Bottom of the lowest band, from local energies, in a base-centred orthorhombic lattice with space group Aem2

A particle in the infinite continuum has H = −∇² + V, where

V = −0.5 C₁ + 0.5 C₂ + 0.6 C₃
C₁ = cos x
C₂ = sin 2z
C₃ = sin x sin y cos z

The coordinates are the phases bᵢ·r of the conventional cell's reciprocal basis, so ∇² = ∂x² + 1.5∂y² + 0.5∂z², with energies in units of ħ²b₁²/2m. Reciprocal vectors G = (h, j, l) have integer entries with j + l even, and |G|² = h² + 1.5j² + 0.5l². Bound the least energy E₀, which is measured from V's mean.

Bounds are rounded outwards (lower ones down, upper ones up). Percentages come from the printed numbers.

Term by term V ≥ −(0.5×1 + 0.5×1 + 0.6×1) = −1.6, and subdividing the cell proves V ≥ v = −1.18. To improve on E₀ ≥ −1.18, write H = (∇ + ∇S)†·(∇ + ∇S) + ε, with S real and periodic. Here ε = V + ∇²S − |∇S|² is the local energy of exp(−S). The first term is nonnegative and annihilates exp(−S), so min ε ≤ E₀ ≤ max ε (Barta).

Build S from C₁, C₂ and C₃. Each symmetrized wave C below has −∇²C = tC, so its coefficient in ∇Cᵢ·∇Cⱼ is that in CᵢCⱼ times (tᵢ + tⱼ − t)/2.

wave | t | size at most
C₁ | 1 | 1
C₂ | 2 | 1
C₃ | 3 | 1
C₄ = cos 2z | 2 | 1
C₅ = sin x sin y sin z | 3 | 1
C₆ = cos x sin 2z | 3 | 1
C₇ = cos 2x | 4 | 1
C₈ = sin 2x sin y cos z | 6 | 1
C₉ = cos 2x cos 2z | 6 | 1
C₁₀ = cos 2y | 6 | 1
C₁₁ = sin x sin y sin 3z | 7 | 1
C₁₂ = cos 2y cos 2z | 8 | 1
C₁₃ = cos 4z | 8 | 1
C₁₄ = cos 2x cos 2y | 10 | 1
C₁₅ = cos 2x cos 2y cos 2z | 12 | 1

C₁² = 1/2 + (1/2) C₇, so |∇C₁|² = 1/2 − (1/2) C₇
C₁C₂ = C₆, so ∇C₁·∇C₂ = 0
C₁C₃ = (1/2) C₈, so ∇C₁·∇C₃ = −(1/2) C₈
C₂² = 1/2 − (1/2) C₁₃, so |∇C₂|² = 1 + C₁₃
C₂C₃ = (1/2) C₅ + (1/2) C₁₁, so ∇C₂·∇C₃ = (1/2) C₅ − (1/2) C₁₁
C₃² = 1/8 + (1/8) C₄ − (1/8) C₇ − (1/8) C₉ − (1/8) C₁₀ − (1/8) C₁₂ + (1/8) C₁₄ + (1/8) C₁₅, so |∇C₃|² = 3/8 + (1/4) C₄ − (1/8) C₇ + (1/8) C₁₂ − (1/4) C₁₄ − (3/8) C₁₅

For S = s₁C₁ + s₂C₂ + s₃C₃, ε has mean −0.5 s₁² − s₂² − 0.375 s₃², and its terms include C₁ times −0.5 − s₁, C₂ times 0.5 − 2 s₂ and C₃ times 0.6 − 3 s₃.

The coefficients −0.5, 0.25 and 0.2 would make ∇²S cancel V. Tuned for a term-by-term estimate, S = −0.4 C₁ + 0.25 C₂ + 0.2 C₃ gives
ε = −0.1575 − 0.1 C₁ − 0.01 C₄ − 0.05 C₅ + 0.085 C₇ − 0.08 C₈ + 0.05 C₁₁ − 0.005 C₁₂ − 0.0625 C₁₃ + 0.01 C₁₄ + 0.015 C₁₅.
The waves add up to at most 0.4675 in size, so E₀ ≥ −0.625.

Tuned for the true minimum, S = −0.33 C₁ + 0.2 C₂ + 0.18 C₃ gives
ε = −0.1066 − 0.17 C₁ + 0.1 C₂ + 0.06 C₃ − 0.0081 C₄ − 0.036 C₅ + 0.0585 C₇ − 0.0594 C₈ + 0.036 C₁₁ − 0.00405 C₁₂ − 0.04 C₁₃ + 0.0081 C₁₄ + 0.01215 C₁₅.
Subdivision proves −0.343 ≤ ε ≤ 0.28 everywhere.

Since min ε is concave in S, it can be maximized numerically, and then proved by subdivision. The listed waves join S in order of their terms' sizes in the last ε above. The shortfall is measured from the upper end of −0.18820 ≤ E₀ ≤ −0.18819, which Ritz's method and a Schur complement give in 602 fully symmetric functions (the ground state is positive, so it has that symmetry).

waves in S | rounded coefficients of C₁, C₂, C₃ | E₀ ≥ | relative shortfall | time
C₁, C₂ and C₃ | −0.33, 0.20, 0.18 | −0.342 | 82% | 88 ms
+ C₇, C₈ | −0.42, 0.21, 0.19 | −0.295 | 57% | 0.1 s
+ C₅, C₁₁, C₁₃ | −0.43, 0.24, 0.19 | −0.232 | 23% | 0.3 s
+ C₄, C₆, C₉, C₁₀, C₁₂, C₁₄, C₁₅ | −0.44, 0.24, 0.19 | −0.212 | 13% | 1.4 s
+ 15 more from the previous row's ε | −0.46, 0.24, 0.20 | −0.1965 | 4.4% | 1.1 s

Second-order perturbation theory gives −0.5²×(1/2)/1 − 0.5²×(1/2)/2 − 0.6²×(1/8)/3 ≈ −0.2025, which is provably too low, by about 7.6% of |E₀|.

Scale V by λ, and compare the first row's bound and relative shortfall with those of the Schur complement on the 8 functions of least t, which lowers λV among the rest to a floor proved afresh for each λ. Barta's bounds use the unrounded coefficients.

λ | E₀ at most | floor of λV | rounded coefficients in S | Barta | Schur
0.25 | −0.01258954 | −0.294 | −0.12, 0.060, 0.050 | −0.0294 (134%) | −0.01259024 (0.0056%)
1 | −0.18819 | −1.18 | −0.33, 0.20, 0.18 | −0.342 (82%) | −0.18879 (0.32%)
4 | −1.96 | −4.7 | −0.72, 0.50, 0.55 | −2.53 (29%) | −2.14 (9.2%)
16 | −12.3 | −18.8 | −1.4, 1.1, 1.4 | −13.8 (12%) | −16.6 (35%)

Barta's bound is the higher only at λ = 16.